Raising a lower bound one operator at a time: 4 electrons in 5 orbitals of ethylene beside beryllium dihydride, 1.90 Å apart

Ethylene beside beryllium dihydride, stacked in parallel 1.90 Å apart (atoms 1 to 6 are the first one's). Bond lengths in Å: C1–C2 1.32; C1–H4 1.08. We keep 4 electrons in 5 atom-centred combinations of RHF/6-31G orbitals, and freeze the other 18. They are 1 = sp(C1→H4), 2 = s(H4), 3 = p(C1), 4 = p(C2), 5 = sp(Be).

Let a_p and b_p remove an up and a down electron from orbital p, and E_pq = a_p†a_q + b_p†b_q. Then H = Σ h_pq E_pq + ½ Σ (pq|rs) (E_pq E_rs − δ_qr E_ps) is defined by these rounded integrals, with h_pq = h_qp and (pq|rs) = (qp|rs) = (rs|pq). Any others are set to zero. That can drop small repulsion integrals, apart from their mean field, which we add to h. With that and the rounding, this H is only a model of the active space. Energies are in millihartree.
h11 = −1877, h22 = −1468, h33 = −1752, h44 = −1358, h55 = −889, h12 = −431, h13 = −72, h14 = −21, h15 = −70, h23 = −33, h24 = −18, h25 = −47, h34 = −224, h35 = −172, h45 = −190
(11|11) = 808, (11|22) = 501, (11|33) = 620, (11|44) = 333, (11|55) = 270, (22|22) = 831, (22|33) = 375, (22|44) = 236, (22|55) = 219, (33|33) = 638, (33|44) = 366, (33|55) = 303, (44|44) = 639, (44|55) = 303, (55|55) = 436
(12|12) = 14, (13|13) = 67, (14|14) = 4, (15|15) = 3, (23|23) = 4, (34|34) = 13, (35|35) = 8, (45|45) = 8
(11|13) = 15, (11|14) = 14, (11|15) = 16, (11|23) = 10, (11|24) = 2, (11|35) = −8, (11|45) = 10, (22|12) = 24, (22|13) = 13, (22|14) = 9, (22|15) = 12, (22|23) = 6, (22|35) = 2, (22|45) = 5, (33|12) = −14, (33|13) = 21, (33|14) = 2, (33|15) = 12, (33|23) = 9, (33|24) = 3, (33|25) = −2, (33|34) = 15, (33|45) = 12, (44|12) = −7, (44|13) = −2, (44|14) = −7, (44|23) = 2, (44|24) = 3, (44|25) = −3, (44|34) = 15, (44|35) = 12, (55|13) = 22, (55|14) = −5, (55|15) = −5, (55|23) = 5, (55|25) = −8, (55|34) = 15, (55|35) = 21, (55|45) = 19
(12|13) = 3, (12|35) = 2, (13|14) = −4, (13|15) = −3, (13|34) = 6, (13|35) = 9, (13|45) = 2, (14|34) = −3, (34|35) = 4, (34|45) = 4, (35|45) = 4

E₀ is the lowest energy of this finite-basis H for N↑ = 2 up and N↓ = 2 down electrons. Write u_p = a_p†a_p and d_p = b_p†b_p for the occupations. ⟨H⟩ is linear in the moments, the expectation values of normal-ordered products, which make up the reduced density matrices (RDMs). As H is real, we can take the state to be real, so that a product and its adjoint have the same moment. We also average every state over exchanging up and down, so that ⟨d1⟩ = ⟨u1⟩ and so on. Minimizing ⟨H⟩ over all values of the moments that meet a chosen set of necessary conditions is a semidefinite program, and gives a lower bound (the variational 2-RDM method, or bootstrap).

The N-representability conditions that we impose are:
- Sum rules: ⟨(N↑ − 2)X⟩ = ⟨(N↓ − 2)X⟩ = 0, where X is 1, a_p†a_q or b_p†b_q.
- Box bounds: a product of occupations has a moment between 0 and 1, and any other moment is within ±0.5.
- ⟨A†A⟩ ≥ 0 for each single operator A that is a product of one or two creators or annihilators.
- The square O†O has ⟨O†O⟩ ≥ 0 for every real combination O of the operators in a chosen basis, so that their moment matrix ⟨A†B⟩ is positive semidefinite. It has a block for each way of changing N↑ and N↓, up to exchanging them: a†a (with b†b and 1), a†b, aa, ba, a†a†, a†b†, a and a†. Complete blocks give the P (pair), Q (hole pair) and G (particle–hole) conditions.

This H is small enough to diagonalize, so we do that first. To make a trial state, we take the main kets of the exact lowest state, and optimize and round their amplitudes. This trial state, which we don't normalize, gives an upper bound. In its kets, pq creates the singlet pair a_p†b_q† + a_q†b_p†, and pp creates a_p†b_p†.
ψ = 200|12 34⟩ + 188|11 34⟩ + 156|11 44⟩ + 153|12 33⟩ + 150|12 44⟩ + 141|22 34⟩ + 138|11 33⟩ + 118|22 33⟩ + 108|11 45⟩ + 104|12 35⟩ + 101|11 35⟩ + 101|12 45⟩ + 101|22 44⟩ + 71|22 35⟩ + 65|22 45⟩ + 47|11 55⟩ + 43|12 55⟩ + 26|22 55⟩ + 20|15 34⟩ + 19|25 34⟩ + 17|15 33⟩ + 17|25 33⟩ + 14|15 44⟩ + 12|25 44⟩ − 11|13 55⟩ − 11|23 55⟩ + 10|13 24⟩ − 10|14 55⟩ − 9|33 44⟩ − 8|24 55⟩ − 6|33 45⟩ + 5|13 25⟩ − 5|14 33⟩ − 4|24 33⟩ + 3|11 23⟩ − 3|13 22⟩ + 2|13 44⟩
Its energy is U ≈ −5276.374, and its correlation energy, counted from the determinant of its most occupied natural orbitals, is 31. The orbitals hold 1.13, 0.86, 0.86, 0.86 and 0.28 electrons, each rounded separately. By the gap we mean U minus the lower bound, and by a gain or loss a rise or fall of the lower bound. We also solve with complete blocks beforehand, and use that bound and E₀ to judge our progress and decide when to stop.

We start with the operators that act only within orbitals {1, 2, 3, 4}:
Block a†a: all but a1†a5, a2†a5, a3†a5, a4†a5, a5†a1, a5†a2, a5†a3, a5†a4, u5, b1†b5, b2†b5, b3†b5, b4†b5, b5†b1, b5†b2, b5†b3, b5†b4 and d5
Block a†b: all but a1†b5, a2†b5, a3†b5, a4†b5, a5†b1, a5†b2, a5†b3, a5†b4 and a5†b5
Block aa: all but a5a1, a5a2, a5a3 and a5a4
Block ba: all but b5a1, b5a2, b5a3, b5a4, b1a5, b2a5, b3a5, b4a5 and b5a5
Block a†a†: all but a1†a5†, a2†a5†, a3†a5† and a4†a5†
Block a†b†: all but a1†b5†, a2†b5†, a3†b5†, a4†b5†, a5†b1†, a5†b2†, a5†b3†, a5†b4† and a5†b5†
Block a: all but a5
Block a†: all but a5†
The bound is then −6355.

At each step we look for single operators or small groups that would rule out the current minimizer, and shortlist them, mainly by cheap estimates that use ψ. We try each candidate by solving again, and keep the one that raises the bound most per operator. Those that we show or work through are picked afterwards: the winner, and a sample that favours large gains and violations. Choices are made before rounding, and ties or very near ties are broken arbitrarily. Gains, losses and computed bounds follow from the rounded gaps, so a very small gain or loss shows as zero. Moments, matrix entries, weights and other diagnostics are each rounded from unrounded values, so they can disagree in the last digits, or show as zero when small. Numbers are computed in floating point unless they are called proved. Proved bounds are rounded outwards, and the windows between them come from the printed numbers, as do percentages. By the minimizer we mean the optimal moments, taken near their analytic centre if they aren't unique.

The dual solution is a certificate: it writes ⟨H⟩ as the bound plus nonnegative terms, such as weighted squares. A term's slack is its value in ψ, so the slacks add up to the gap and show where the bound, or ψ, falls short. In a tight certificate, an operator's square can therefore have a large weight only if the operator nearly annihilates ψ. A certificate's split into squares isn't unique, so squares that we quote in different places can come from different splits.

Step 1. The gap is 1079. We try 32 candidates, and show 11.
Slack in each block or other part of the certificate, leaving out any that rounds to zero: box bounds 957, single operators 8, a†a 92, a†b 5, ba 1, a†b† 16.
Terms with most slack, taking at most one from each block: 628(0.5 − ⟨a4†a5⟩) has 164; 570(0.5 − ⟨a3†a5⟩) has 149; 191(0.5 − ⟨a2†a5⟩) has 87.
(a) The minimizer has ⟨a2†a5⟩ = 0.5 (0.04 in ψ; coefficient −188 in ⟨H⟩, counting every term with this moment), ⟨a4†a5⟩ = 0.5 (0.24 in ψ; coefficient −760 in ⟨H⟩), ⟨u5⟩ = 0 (0.14 in ψ), ⟨u2⟩ = 0.45, ⟨u4⟩ = 0.50 and ⟨a2†a4⟩ = −0.01. For O = a5 − 0.5 a2 − 0.5 a4,
⟨O†O⟩ = ⟨u5⟩ + 0.25⟨u2⟩ + 0.25⟨u4⟩ − ⟨a2†a5⟩ − ⟨a4†a5⟩ + 0.5⟨a2†a4⟩ = 0.00 + 0.11 + 0.13 − 0.50 − 0.50 − 0.01 = −0.77, against 0.069 in ψ.
Adding a5 would constrain ⟨a4†a5⟩, ⟨a3†a5⟩, ⟨a2†a5⟩ and ⟨a1†a5⟩, whose box-bound terms have slack 164 + 149 + 87 + 68 = 468. It gains 586.
(b) The minimizer has ⟨a1†a5⟩ = 0.5 (0.05 in ψ; coefficient −280 in ⟨H⟩), ⟨u1⟩ = 0.55 and ⟨a1†a2⟩ = 0.49. For O = a1† + 0.9 a2† + 0.7 a5†,
⟨O†O⟩ = [1 − ⟨u1⟩] + 0.81[1 − ⟨u2⟩] + 0.49[1 − ⟨u5⟩] − 1.8⟨a1†a2⟩ − 1.4⟨a1†a5⟩ − 1.26⟨a2†a5⟩ = 0.45 + 0.45 + 0.49 − 0.88 − 0.70 − 0.63 = −0.82, against 0.32 in ψ.
Adding a5† would constrain ⟨a4†a5⟩, ⟨a3†a5⟩, ⟨a2†a5⟩ and ⟨a1†a5⟩, whose box-bound terms have slack 164 + 149 + 87 + 68 = 468. It gains 449.
Gains from other candidates: a1†a5 → 206; a3†a5 → 430; a5†a1 → 202; b3†b5 → 430; b5†b3 → 446; a1†b5 → 52; b5a4 → 70; a1†b5† → 45; a3†b5† and a5†b5† → 77.
We keep a5, which takes an electron from sp(Be). The operator a5 − 0.6 a4 takes an electron from the antibonding combination of sp(Be) and p(C2), φ5 − 0.6φ4 (where φ_p is orbital p), which holds only 0.008 up electrons. So its square averages to only 0.010 in ψ, against 0.14 for a5 alone. The new certificate has a5 in the square of a5 − 0.33 a4 − 0.31 a3 − 0.11 a2 + …, with weight 954, and its cross terms with a5 supply −632 of the coefficient −760 of ⟨a4†a5⟩ in ⟨H⟩.

In tables, O combines the new operators, and perhaps some already in the basis, so that its square has a negative average at the minimizer.

Step 2. The gap is 493. We try 31 candidates, and show 10.
Terms with most slack: 68(0.5 − ⟨d5a1†a5⟩) has 34; 80(0.5 − ⟨d1a3†a5⟩) has 29; 48(0.5 − ⟨d4a1†a5⟩) has 23.
The off-diagonal moments that lower the minimizer's energy most, relative to ψ, are ⟨d5a3†a5⟩ = −0.5 (0.03 in ψ; coefficient 84 in ⟨H⟩), ⟨d5a4†a5⟩ = −0.5 (0.03 in ψ; coefficient 76 in ⟨H⟩) and ⟨d1a1†a5⟩ = −0.5 (0.02 in ψ; coefficient 64 in ⟨H⟩).
The minimizer has ⟨d3a4†a5⟩ = −0.47 (0.12 in ψ; coefficient 48 in ⟨H⟩), ⟨u4⟩ = 0.42, ⟨u5⟩ = 0.19, ⟨u3d4⟩ = 0.21, ⟨u3d5⟩ = 0.10 and ⟨a4†a5⟩ = 0.27. For O = a3†b5 − 0.9 a3†b4,
⟨O†O⟩ = [⟨u5⟩ − ⟨u3d5⟩] + 0.81[⟨u4⟩ − ⟨u3d4⟩] − 1.8[⟨a4†a5⟩ − ⟨d3a4†a5⟩] = 0.09 + 0.17 − 1.33 = −1.07, against 0.02 in ψ.
Adding a3†b5 would constrain ⟨d3a3†a5⟩, ⟨a1†b5†b3a3⟩, ⟨a3†b4†b5a4⟩, ⟨a3†b3†b5a4⟩ and 2 more, whose box-bound terms have slack 20 + 18 + 10 + 9 + 10 = 67. It gains 48.
Other candidates:
add | O | ⟨O†O⟩ | in ψ | gain
a3†a5 | a3†a5 + 0.7 a1†a2 − 0.6 u1 − 0.5 a1†a4 | −1.6 | 0.20 | 184
a4†a5 | a4†a5 − 0.8 a4†a3 + 0.6 b4†b3 | −1.4 | 0.11 | 110
a5†a1 | a5†a1 + 0.8 a3†a1 − 0.8 a3†a2 − 0.6 b1†b3 | −1.7 | 0.52 | 114
a5†a3 | a5†a3 + 0.8 a1†a2 − 0.7 u1 + 0.6 b1†b3 | −1.6 | 0.49 | 180
b3†b5 | b3†b5 + 0.7 a1†a2 − 0.6 u1 − 0.5 b1†b4 | −1.6 | 0.21 | 184
b5†b3 | b5†b3 + 0.8 a1†a2 − 0.7 u1 + 0.6 a1†a3 | −1.6 | 0.49 | 180
a4†b5 | a4†b5 − 0.9 a4†b3 | −1.1 | 0.03 | 62
b4a5 | b4a5 + 0.8 b3a3 − 0.8 b4a4 | −1.5 | 0.07 | 76
a5† | a1† + 0.9 a2† + 0.9 a3† + 0.9 a4† + 0.7 a5† | −0.46 | 0.048 | 16
We keep a3†a5, which moves an electron from sp(Be) to p(C1). The operator a3†a5 − 0.6 u3 takes an electron from the antibonding combination of sp(Be) and p(C1), φ5 − 0.6φ3, which holds only 0.008 up electrons. So its square averages to only 0.0075 in ψ, against 0.14 for a3†a5 alone. The new certificate has a3†a5 in the square of a3†a5 − 0.66 u3 + 0.41 a1†a3 − 0.4 d1 + …, with weight 146.

Step 3. The gap is 309. We try 30 candidates, and show 14.
Slack by part: box bounds 277, single operators 2, a†a 17, a†b 2, ba 1, a†b† 1, a 9.
(a) The minimizer has ⟨a3†b4†b5a4⟩ = −0.5 (0.12 in ψ; coefficient 16 in ⟨H⟩), ⟨d4a4†a5⟩ = 0.5 (0.09 in ψ; coefficient 0 in ⟨H⟩), ⟨u3⟩ = 0.42, ⟨u4⟩ = 0.41, ⟨u5⟩ = 0.20, ⟨u3u4⟩ = 0.00, ⟨u4u5⟩ = 0.01 and ⟨a3†a4⟩ = 0.40. For O = b4†b5 + 0.8 a4†a3 − 0.8 u4,
⟨O†O⟩ = [⟨u5⟩ − ⟨u4u5⟩] + 0.64[⟨u3⟩ − ⟨u3u4⟩] + 0.64⟨u4⟩ + 1.6⟨a3†b4†b5a4⟩ − 1.6⟨d4a4†a5⟩ − 1.28⟨a3†a4⟩ = 0.19 + 0.27 + 0.26 − 0.80 − 0.80 − 0.51 = −1.39, against 0.20 in ψ.
Adding b4†b5 would constrain ⟨d4a4†a5⟩, ⟨u4a1†a5⟩, ⟨d2a4†a5⟩, ⟨a3†b4†b5a4⟩ and 8 more, whose box-bound terms have slack 20 + 14 + 11 + 10 + 47 = 102. It gains 114.
(b) The minimizer has ⟨u1a2†a5⟩ = −0.50 (0.00 in ψ; coefficient 0 in ⟨H⟩), ⟨d1a1†a5⟩ = −0.5 (0.02 in ψ; coefficient 64 in ⟨H⟩), ⟨u1⟩ = 0.56, ⟨u2⟩ = 0.42, ⟨u1u2⟩ = 0.00, ⟨u1u5⟩ = 0.10, ⟨a2†a5⟩ = 0.12 and ⟨d1a1†a2⟩ = 0.28. For O = a1†a5 − 0.7 a1†a2 + 0.6 d1,
⟨O†O⟩ = [⟨u5⟩ − ⟨u1u5⟩] + 0.49[⟨u2⟩ − ⟨u1u2⟩] + 0.36⟨u1⟩ − 1.4[⟨a2†a5⟩ − ⟨u1a2†a5⟩] + 1.2⟨d1a1†a5⟩ − 0.84⟨d1a1†a2⟩ = 0.10 + 0.21 + 0.20 − 0.87 − 0.60 − 0.24 = −1.20, against 0.21 in ψ.
Adding a1†a5 would constrain ⟨d4a1†a5⟩, ⟨u4a1†a5⟩, ⟨u2a1†a5⟩, ⟨d1a1†a5⟩ and 3 more, whose box-bound terms have slack 23 + 14 + 10 + 8 + 16 = 71. It gains 123.
(c) The minimizer has ⟨u2a4†a5⟩ = 0.5 (0.10 in ψ; coefficient 20 in ⟨H⟩), ⟨u2u4⟩ = 0.17 and ⟨u2u5⟩ = 0.08. For O = a4†a2 + 0.9 a5†a2,
⟨O†O⟩ = [⟨u2⟩ − ⟨u2u4⟩] + 0.81[⟨u2⟩ − ⟨u2u5⟩] − 1.8⟨u2a4†a5⟩ = 0.25 + 0.28 − 0.90 = −0.37, against 0.37 in ψ.
Adding a5†a2 would constrain ⟨u2a1†a5⟩, ⟨u2a4†a5⟩, ⟨u4a2†a5⟩, ⟨d1a2†a5⟩ and 2 more, whose box-bound terms have slack 10 + 8 + 6 + 4 + 6 = 34. It gains 56.
Gains from other candidates: a4†a5 → 106; a5†a1 → 100; b1†b5 → 113; b5†b3 → 28; b5†b4 → 119; a5†b4 → 55; a5a2 → 32; b5a4 → 52; b4a5 → 52; a5†b1† → 22; a5†b5† → 22.
We keep a1†a5, which moves an electron from sp(Be) to sp(C1→H4). The operator a1†a5 − 0.6 a1†a3 takes an electron from the antibonding combination of sp(Be) and p(C1), φ5 − 0.6φ3, which holds only 0.008 up electrons. So its square averages to only 0.0080 in ψ, against 0.062 for a1†a5 alone. The new certificate has a1†a5 in the square of a1†a5 + 0.94 a3†a5 − 0.58 u3 − 0.43 a1†a3 + …, with weight 144, and its cross terms with a1†a5 supply −123 of the coefficient −688 of ⟨a3†a5⟩ in ⟨H⟩.

Step 4. The gap is 185.7. We try 30 candidates, and show 9.
Slack by part: box bounds 159, single operators 2, a†a 17, a†b 1, aa 1, ba 1, a†b† 1, a 4.
Terms with most slack: 48(0.5 − ⟨d4a4†a5⟩) has 20; 28(0.5 + ⟨d5a4†a5⟩) has 15.
Off the diagonal, the energy is lowered most by ⟨d5a4†a5⟩ = −0.5 (0.03 in ψ; coefficient 76 in ⟨H⟩), ⟨d3a4†a5⟩ = −0.47 (0.12 in ψ; coefficient 48 in ⟨H⟩) and ⟨a4†a5⟩ = 0.266 (0.239 in ψ; coefficient −760 in ⟨H⟩).
The minimizer has ⟨a3†b5†b4a5⟩ = −0.5 (0.06 in ψ; coefficient 16 in ⟨H⟩), ⟨u3⟩ = 0.41, ⟨u4⟩ = 0.41, ⟨u5⟩ = 0.19, ⟨u3d4⟩ = 0.21, ⟨u5d5⟩ = 0 and ⟨a3†b3†b4a4⟩ = 0.11. For O = a5†b5 − 0.8 a3†b4 − 0.8 a4†b3,
⟨O†O⟩ = [⟨u5⟩ − ⟨u5d5⟩] + 0.64[⟨u4⟩ − ⟨u3d4⟩] + 0.64[⟨u3⟩ − ⟨u3d4⟩] + 3.2⟨a3†b5†b4a5⟩ − 1.28⟨a3†b3†b4a4⟩ = 0.19 + 0.13 + 0.13 − 1.60 − 0.14 = −1.29, against 0.41 in ψ.
Adding a5†b5 would constrain ⟨a4†b5†b4a5⟩, ⟨a3†b5†b4a5⟩, ⟨a3†b5†b3a5⟩ and ⟨a1†b5†b1a5⟩, whose box-bound terms have slack 9 + 9 + 9 + 3 = 30. It gains 22.4.
Other candidates:
add | O | ⟨O†O⟩ | in ψ | gain
a4†a5 | a4†a5 + 0.8 b4†b3 − 0.8 d4 | −1.4 | 0.20 | 86.3
a5†a4 | a5†a4 + 0.9 b4†b3 − 0.9 d4 | −1.4 | 0.45 | 80.0
b4†b5 | b4†b5 + 0.7 a4†a3 − 0.7 u4 + 0.5 a1†a3 | −1.7 | 0.23 | 85.3
b5†b4 | b5†b4 − 0.8 u4 + 0.7 a4†a3 + 0.6 a1†a3 | −1.6 | 0.49 | 88.0
a3†b5, a5†b4, a5†b5 | a5†b4 + 0.9 a4†b4 − 0.9 a5†b5 − 0.8 a3†b5 | −3.9 | 0.52 | 111.7
b5a3 | b5a3 + 0.7 b4a4 + 0.6 b4a1 | −1.1 | 0.34 | 19.6
b5a4 | b5a4 − 0.8 b4a4 + 0.7 b4a3 | −1.4 | 0.08 | 32.4
a5†b5† | a4†b4† + 0.9 a3†b4† + 0.9 a5†b5† | −1.0 | 0.88 | 22.3
We keep b5†b4, which moves an electron from p(C2) to sp(Be).

Step 5. The gap is 97.7. We try 31 candidates, and show 7.
Slack by part: box bounds 75, single operators 2, a†a 15, a†b 1, ba 2, a†b† 1, a 2.
(a) The minimizer has ⟨a4†b5†b4a5⟩ = −0.5 (0.06 in ψ; coefficient 16 in ⟨H⟩), ⟨u4⟩ = 0.42, ⟨u4u5⟩ = 0.01 and ⟨a4†a5⟩ = 0.26. For O = a5†a4 + b5†b4 − 0.4,
⟨O†O⟩ = 2[⟨u4⟩ − ⟨u4u5⟩] + 0.16 + 2⟨a4†b5†b4a5⟩ − 1.6⟨a4†a5⟩ = 0.82 + 0.16 − 1.00 − 0.42 = −0.44, against 0.76 in ψ.
Adding a5†a4 would constrain ⟨a4†b5†b4a5⟩, whose box-bound term has slack 9. It gains 7.3.
(b) The minimizer has ⟨d2a2†a5⟩ = −0.5 (0.02 in ψ; coefficient 0 in ⟨H⟩), ⟨d4a2†a5⟩ = 0.5 (0.02 in ψ; coefficient −12 in ⟨H⟩), ⟨u2⟩ = 0.43, ⟨u5⟩ = 0.17, ⟨u2u4⟩ = 0.18 and ⟨u2u5⟩ = 0.08. For O = a2†a5 + 0.6 d2 − 0.6 d4,
⟨O†O⟩ = [⟨u5⟩ − ⟨u2u5⟩] + 0.36⟨u2⟩ + 0.36⟨u4⟩ + 1.2⟨d2a2†a5⟩ − 1.2⟨d4a2†a5⟩ − 0.72⟨u2u4⟩ = 0.09 + 0.15 + 0.15 − 0.60 − 0.60 − 0.13 = −0.94, against 0.26 in ψ.
Adding a2†a5 would constrain ⟨d1a2†a5⟩, ⟨d2a2†a5⟩ and ⟨d4a2†a5⟩, whose box-bound terms have slack 4 + 4 + 2 = 10. It gains 30.0.
Gains from other candidates: b2†b5 → 29.7; b5†b2 → 25.9; a5†b5 → 22.7; b2a5 → 6.3; a5†b5† → 15.8.
We keep a2†a5, which moves an electron from sp(Be) to s(H4). The operator a2†a5 − 0.6 a2†a4 takes an electron from the antibonding combination of sp(Be) and p(C2), φ5 − 0.6φ4, which holds only 0.008 up electrons. So its square averages to only 0.0084 in ψ, against 0.085 for a2†a5 alone. The new certificate has a2†a5 in the square of a2†a5 − 0.31 a2†a4 − 0.21 a2†a3 − 0.17 u2 + …, with weight 471, and its cross terms with a2†a5 supply −288 of the coefficient −760 of ⟨a4†a5⟩ in ⟨H⟩.

Step 6. The gap is 67.7. We try 31 candidates, and show 9.
Slack by part: box bounds 52, single operators 2, a†a 11, a†b 1, ba 1, a†b† 1.
Terms with most slack: 16(0.5 + ⟨a4†b5†b4a5⟩) has 9; 16(0.5 + ⟨a3†b5†b4a5⟩) has 9.
(a) The minimizer has ⟨a3†b5†b4a5⟩ = −0.5 (0.06 in ψ; coefficient 16 in ⟨H⟩), ⟨u5⟩ = 0.17, ⟨u3u5⟩ = 0.00 and ⟨u4u5⟩ = 0.01. For O = a3†a5 + b4†b5,
⟨O†O⟩ = [⟨u5⟩ − ⟨u3u5⟩] + [⟨u5⟩ − ⟨u4u5⟩] + 2⟨a3†b5†b4a5⟩ = 0.17 + 0.16 − 1.00 = −0.67, against 0.40 in ψ.
Adding b4†b5 would constrain ⟨a3†b5†b4a5⟩, whose box-bound term has slack 9. It gains 15.8.
(b) The minimizer has ⟨a3†b5†b3a5⟩ = −0.5 (0.06 in ψ; coefficient 16 in ⟨H⟩), ⟨u3⟩ = 0.42, ⟨u3d3⟩ = 0.13, ⟨u3d4⟩ = 0.22, ⟨u5d5⟩ = 0 and ⟨d3a3†a4⟩ = 0.17. For O = a5†b5 − 0.8 a4†b3 − 0.7 a3†b3,
⟨O†O⟩ = [⟨u5⟩ − ⟨u5d5⟩] + 0.64[⟨u3⟩ − ⟨u3d4⟩] + 0.49[⟨u3⟩ − ⟨u3d3⟩] + 1.6⟨a3†b5†b4a5⟩ + 1.4⟨a3†b5†b3a5⟩ − 1.12⟨d3a3†a4⟩ = 0.17 + 0.13 + 0.14 − 0.80 − 0.70 − 0.19 = −1.25, against 0.39 in ψ.
Adding a5†b5 would constrain ⟨a4†b5†b4a5⟩, ⟨a3†b5†b4a5⟩, ⟨a3†b5†b3a5⟩ and ⟨a1†b5†b1a5⟩, whose box-bound terms have slack 9 + 9 + 9 + 3 = 30. It gains 23.0.
(c) For O = a3†a5 + b3†b5,
⟨O†O⟩ = 2[⟨u5⟩ − ⟨u3u5⟩] + 2⟨a3†b5†b3a5⟩ = 0.34 − 1.00 = −0.66, against 0.40 in ψ.
Adding b3†b5 would constrain ⟨a3†b5†b3a5⟩, whose box-bound term has slack 9. It gains 9.5.
Gains from other candidates: a4†a5 and b4†b5 → 33.4; a5†a4 → 7.5; b5†b3 → 11.0; b5a5 → 21.0; a5†b3† → 2.3; a5†b5† → 15.1.
We keep a5†b5, which flips the spin in sp(Be).

Step 7. The gap is 44.7. We try 29 candidates, and show 9.
Terms with most slack: 16(0.5 + ⟨a3†b3†b5a5⟩) has 9; 16(0.5 + ⟨a4†b4†b5a5⟩) has 9; the square of a5†b5 − 0.69 a4†b3 − 0.61 a3†b3 − 0.42 a3†b4 + … with weight 12 has 6.
(a) The minimizer has ⟨a3†b5†b4a5⟩ = −0.083 (0.06 in ψ; coefficient 16 in ⟨H⟩), ⟨u4⟩ = 0.43, ⟨u5⟩ = 0.171, ⟨u3d4⟩ = 0.22, ⟨u3d5⟩ = 0.079, ⟨u5d5⟩ = 0, ⟨a4†a5⟩ = 0.260, ⟨d3a4†a5⟩ = 0.104 and ⟨d5a3†a5⟩ = 0.034. For O = a3†b5 − 0.8 a3†b4 + 0.5 a5†b5,
⟨O†O⟩ = [⟨u5⟩ − ⟨u3d5⟩] + 0.64[⟨u4⟩ − ⟨u3d4⟩] + 0.25[⟨u5⟩ − ⟨u5d5⟩] − 1.6[⟨a4†a5⟩ − ⟨d3a4†a5⟩] − ⟨d5a3†a5⟩ + 0.8⟨a3†b5†b4a5⟩ = 0.092 + 0.134 + 0.043 − 0.250 − 0.034 − 0.066 = −0.081, against 0.069 in ψ.
Adding a3†b5 gains 4.5.
(b) The minimizer has ⟨a4†b5†b4a5⟩ = −0.10 (0.06 in ψ; coefficient 16 in ⟨H⟩) and ⟨a3†b5†b4a5⟩ = −0.08 (0.06 in ψ; coefficient 16 in ⟨H⟩). For A = a5†b5, B = a5†b4, C = a3†b4 and D = a4†b4,
⟨A†A⟩ = ⟨u5⟩ − ⟨u5d5⟩ = 0.17
⟨A†B⟩ = ⟨a4†a5⟩ − ⟨d5a4†a5⟩ = 0.28, ⟨B†B⟩ = ⟨u4⟩ − ⟨u4d5⟩ = 0.33
⟨A†C⟩ = −⟨a3†b5†b4a5⟩ = 0.08, ⟨B†C⟩ = −⟨d4a3†a5⟩ = −0.13, ⟨C†C⟩ = ⟨u4⟩ − ⟨u3d4⟩ = 0.21
⟨A†D⟩ = −⟨a4†b5†b4a5⟩ = 0.10, ⟨B†D⟩ = −⟨d4a4†a5⟩ = −0.17, ⟨C†D⟩ = −⟨d4a3†a4⟩ = −0.16, ⟨D†D⟩ = ⟨u4⟩ − ⟨u4d4⟩ = 0.31
So O = A − 0.9B − 0.7C − 0.7D has ⟨O†O⟩ = −0.60, against 0.020 in ψ.
Adding a5†b4 gains 12.4.
Gains from other candidates: a4†a5 → 15.2; a5†a1 → 2.2; b5†b3 → 11.0; a5†b3 → 6.6; b5a3 → 4.9; b5a5 → 21.1; a5†b5† → 15.2.
We keep b5a5, which takes a pair from sp(Be).

Step 8. The gap is 23.59. We try 30 candidates.
Slack by part: a†a 11.5, a†b 7.1, aa 0.2, ba 3.8, a†b† 1.0.
Terms with most slack: the square of a5†b5 − 0.99 a4†b3 − 0.65 a3†b3 − 0.38 a3†b4 + … with weight 11 has 6; the square of d3 + 0.59 d1 + 0.47 b5†b4 − 1.17 + … with weight 438 has 5; the square of b5a5 + 0.34 b4a4 − 0.16 b4a3 − 0.16 b3a4 + … with weight 278 has 3.0.
Off the diagonal, the energy is lowered most by ⟨a4†a5⟩ = 0.257 (0.239 in ψ; coefficient −760 in ⟨H⟩), ⟨a3†a5⟩ = 0.252 (0.239 in ψ; coefficient −688 in ⟨H⟩) and ⟨a4†b5†b4a5⟩ = −0.10 (0.06 in ψ; coefficient 16 in ⟨H⟩).
As a check, we then solve for each operator not yet in block a†a, with these gains: a4†a5 → 9.52; a5†a1 → 1.79; a5†a2 → 1.01; a5†a3 → 4.71; a5†a4 → 2.78; u5 → 0.00; b1†b5 → 0.57; b2†b5 → 1.19; b3†b5 → 7.32; b4†b5 → 15.21; b5†b1 → 1.90; b5†b2 → 1.04; b5†b3 → 2.97; d5 → 0.00.
And for each not yet in block a†b: a1†b5 → 1.05; a2†b5 → 0.60; a3†b5 → 6.04; a4†b5 → 6.13; a5†b1 → 0.85; a5†b2 → 0.84; a5†b3 → 6.47; a5†b4 → 13.76.
And for each not yet in block aa: a5a1 → 0.45; a5a2 → 0.01; a5a3 → 3.12; a5a4 → 0.01.
And for each not yet in block ba: b5a1 → 0.53; b5a2 → 0.61; b5a3 → 7.39; b5a4 → 9.06; b1a5 → 0.53; b2a5 → 0.61; b3a5 → 7.39; b4a5 → 9.06.
And for each not yet in block a†b†: a1†b5† → 0.18; a2†b5† → 0.47; a3†b5† → 4.13; a4†b5† → 0.10; a5†b1† → 0.18; a5†b2† → 0.47; a5†b3† → 4.13; a5†b4† → 0.10; a5†b5† → 0.02.
The best of these is also the best of our candidates. We keep b4†b5, which moves an electron from sp(Be) to p(C2). The operator b4†b5 − 0.6 d4 takes an electron from the antibonding combination of sp(Be) and p(C2), φ5 − 0.6φ4, which holds only 0.008 down electrons. So its square averages to only 0.0081 in ψ, against 0.14 for b4†b5 alone. The new certificate has b4†b5 in the square of b4†b5 + 0.62 d2 + 0.6 d1 − 0.55 d4 − 0.4 + …, with weight 79, and its cross terms with b4†b5 supply −150 of the coefficient −760 of ⟨a4†a5⟩ in ⟨H⟩.

If a square averages to −v at the minimizer, forcing it up to zero should raise the bound by about kv²/2, where k is its stiffness. A new operator often gains more than that, since it allows other squares too. One extra solve gives the stiffness of every square: 1/k = gᵀ(∇²Φ)⁻¹g, where g is the gradient of that average with respect to the independent moments, and Φ = −μ Σ log det is the interior-point solver's barrier, summed over the blocks and scalar inequalities, at the central path's point with μ = gap/200. These estimates can be a poor guide, so we leave them out at steps where box bounds account for much of the gap.

Step 9. The gap is 8.38. We try 26 candidates, and show 6.
Slack by part: a†a 6.3, a†b 0.6, aa 0.2, ba 1.2, a†b† 0.1.
add | lowest eigenvector of the enlarged matrix | eigenvalue −v | eigenvector's square in ψ | k | kv²/2 | gain
b5†b3 | 0.5 b5†b3 − 0.4 b5†b4 + 0.3 a1†a3 + 0.2 a2†a3 + … | −0.028 | 0.0051 | 1500 | 0.59 | 1.66
b5a3 | 0.7 b5a3 − 0.4 b3a3 − 0.3 b3a4 + 0.2 b3a1 + … | −0.026 | 0.0019 | 2800 | 0.95 | 1.63
b5a4 | 0.7 b5a4 − 0.6 b5a5 + 0.2 b4a1 − 0.2 b1a4 + … | −0.023 | 0.0017 | 3200 | 0.85 | 2.85
b4a5 | 0.7 b4a5 − 0.6 b5a5 + 0.2 b1a4 − 0.2 b4a1 + … | −0.023 | 0.0017 | 3200 | 0.85 | 2.85
a3†b5† | 0.5 a3†b1† + 0.4 a3†b4† + 0.4 a3†b3† + 0.3 a3†b5† + … | −0.017 | 0.0035 | 5600 | 0.81 | 0.93
a4†b5†, a5†b4†, a5†b5† | 0.6 a4†b4† − 0.3 a1†b3† − 0.3 a3†b1† + 0.3 a4†b5† + … | −0.025 | 0.0034 | 2400 | 0.75 | 1.28
We keep b5a4, which takes a pair from p(C2) and sp(Be). To see why b5a4 and b4a4 go together, note that b5a4|12 45⟩ = b4a4|12 44⟩. These kets have amplitudes 101 and 150 in ψ, so they cancel in b5a4 − 0.67 b4a4. Its square averages to 0.0023 in ψ, against 0.065 for b5a4 alone. The new certificate has b5a4 in the square of b4a4 − 0.89 b5a4 + 0.5 b5a5 − 0.4 b3a4 + …, with weight 265.

Step 10. The gap is 5.53. We try 30 candidates, and show 7.
Terms with most slack: the square of a3†a5 − 0.7 u3 − 0.66 u1 + 0.65 b4†b5 + … with weight 188 has 1.2; the square of b5a5 − 0.42 b5a4 + 0.36 b4a4 + 0.31 b2a2 + … with weight 279 has 0.37.
Off the diagonal, the energy is lowered most by ⟨a1†b3†b1a3⟩ = −0.017 (−0.008 in ψ; coefficient 134 in ⟨H⟩), ⟨a1†a5⟩ = 0.0508 (0.0476 in ψ; coefficient −280 in ⟨H⟩) and ⟨a3†a5⟩ = 0.2405 (0.2391 in ψ; coefficient −688 in ⟨H⟩).
add | eigenvector | −v | in ψ | k | kv²/2 | gain
a5†a1 | 0.4 a3†a1 − 0.4 b4†b5 + 0.3 b4†b3 + 0.3 a5†a1 + … | −0.0074 | 0.0035 | 9100 | 0.25 | 0.87
b5†b3 | 0.5 b5†b3 − 0.3 b5†b4 + 0.3 a1†a3 − 0.3 u2 + … | −0.012 | 0.0033 | 2500 | 0.18 | 1.10
a5†b3 | 0.5 a5†b3 − 0.5 a5†b5 + 0.4 a3†b3 + 0.3 a1†b2 + … | −0.013 | 0.0015 | 3600 | 0.30 | 0.58
a5†b4 | 0.5 a5†b4 − 0.4 a5†b5 + 0.3 a1†b2 + 0.3 a3†b3 + … | −0.012 | 0.0018 | 3400 | 0.24 | 0.37
b4a5 | 0.5 b5a4 + 0.5 b4a5 − 0.5 b4a4 − 0.2 b5a5 + … | −0.0012 | 0.00031 | 25000 | 0.02 | 0.04
a2†a5† | 0.9 a1†a2† − 0.3 a2†a3† − 0.2 a2†a5† − 0.1 a2†a4† + … | −0.0015 | 0.0015 | 120000 | 0.14 | 0.14
a5†b1† | 0.4 a3†b1† + 0.4 a1†b1† + 0.3 a1†b3† + 0.3 a5†b1† + … | −0.0059 | 0.0057 | 9700 | 0.17 | 0.36
We keep b5†b3, which moves an electron from p(C1) to sp(Be).

Steps 11 to 25, showing only what we keep:
step | gap | add | O | ⟨O†O⟩ | in ψ | gain
11 | 4.43 | a5†a1 | (no short one found with round coefficients and a sizeable violation) | – | – | 0.67
12 | 3.76 | a4†a5 | a4†a5 − 0.33 a4†a3 + 0.3 b5†b3 − 0.27 u4 − 0.23 b5†b4 − 0.13 a4†a2 | −0.00073 | 0.0011 | 0.51
13 | 3.25 | a4†b5 | a4†b5 − 0.8 a2†b1 + 0.73 a2†b2 − 0.5 a4†b4 − 0.1 a4†b2 | −0.0043 | 0.0025 | 0.18
14 | 3.07 | b5†b1 | (no short one found with round coefficients and a sizeable violation) | – | – | 0.16
15 | 2.906 | b1†b5 | b1†b5 + 0.6 a1†a5 − 0.6 b1†b4 + 0.5 a2†a5 − 0.2 b1†b2 | −0.0038 | 0.0045 | 0.171
16 | 2.735 | a5†b5† | (no short one found with round coefficients and a sizeable violation) | – | – | 0.166
17 | 2.569 | b5a3 | b1a2 − b5a3 + b5a4 − 0.93 b2a1 | −0.0038 | 0.0017 | 0.120
18 | 2.449 | a5†a2 | (no short one found with round coefficients and a sizeable violation) | – | – | 0.111
19 | 2.338 | a3†b5 | a3†b5 + 0.9 a1†b2 − 0.6 a1†b1 − 0.5 a3†b3 − 0.1 a3†b1 | −0.0024 | 0.0013 | 0.114
20 | 2.224 | a5†b3 | a4†b3 + 0.9 a1†b2 + 0.8 a3†b3 + 0.52 a5†b3 − 0.49 a1†b1 + 0.2 a2†b1 | −0.0013 | 0.0014 | 0.091
21 | 2.133 | a5†b4 | a2†b2 + 0.95 a3†b4 − 0.8 a2†b1 + 0.7 a4†b4 + 0.5 a5†b4 + 0.36 a1†b2 | −0.0011 | 0.0023 | 0.091
22 | 2.042 | b5a2 | b5a5 − 0.6 b5a2 + 0.26 b3a2 − 0.2 b3a4 − 0.08 b2a4 + 0.07 b2a2 | −0.00069 | 0.00056 | 0.061
23 | 1.981 | b2†b5 | (no short one found with round coefficients and a sizeable violation) | – | – | 0.046
24 | 1.935 | a5a3 | a2a1 + a5a3 + 0.1 a3a2 | −0.0014 | 0.00019 | 0.043
25 | 1.892 | a5a4 | a2a1 + a5a4 + 0.1 a4a1 | −0.0010 | 0.00025 | 0.055

With 25 operators added, the bound is −5278.211 and the gap is 1.837. We stop here, because little is left to gain in this way.

To judge what completing one block would gain, we can add up kv²/2 over the negative eigenvectors that it would have at the last minimizer:
block | lowest eigenvalue | Σ kv²/2 | gain
a†a | −0.00029 | 0.048 | 0.108
a†b | −0.00070 | 0.033 | 0.077
aa | −0.00021 | 0.007 | 0.017
ba | −0.00088 | 0.038 | 0.076
a†a† | 0.0003 | 0 | 0.000
a†b† | −0.0026 | 0.16 | 0.158
Completing every block, which gives all of P, Q and G, would leave a gap of 1.420. Adding the T1 and T2 conditions as well, ⟨O†O + OO†⟩ ≥ 0 for every cubic O, would leave 0.198.

The sum-of-squares certificate for the conditions that we chose, rounded to rational numbers and verified in exact arithmetic, proves E₀ ≥ −5278.212. These are some of its main squares:
weight | operator | slack
390 | u2 + 0.71 d2 + 0.52 a1†a2 − 0.75 + … | 0.22
312 | u1 + 0.64 d1 − 0.62 a3†a5 − 0.95 + … | 0.13
291 | b2a1 − 0.61 b1a2 − 0.27 b2a2 − 0.21 b1a1 + … | 0.07
239 | a4†a5 − 0.56 d4 − 0.39 d3 + 0.55 + … | 0.13
98 | d1 + 0.67 b4†b3 − 0.52 d4 − 0.71 + … | 0.08
84 | b1†b5 − 0.84 b1†b3 − 0.61 d2 − 0.6 a1†a3 + … | 0.21
Note that b2a1|12 34⟩ = b1a2|12 34⟩. So this ket of ψ is annihilated by b2a1 − b1a2. Its square averages to 0.0005 in ψ, against 0.28 for b2a1 alone.

With the trial state, we have proved −5278.212 ≤ E₀ ≤ −5276.374, a window of 1.838, or 5.9% of ψ's correlation energy. Our earlier diagonalization gave E₀ ≈ −5276.569, so the lower bound is off by 1.643 and the upper by 0.195.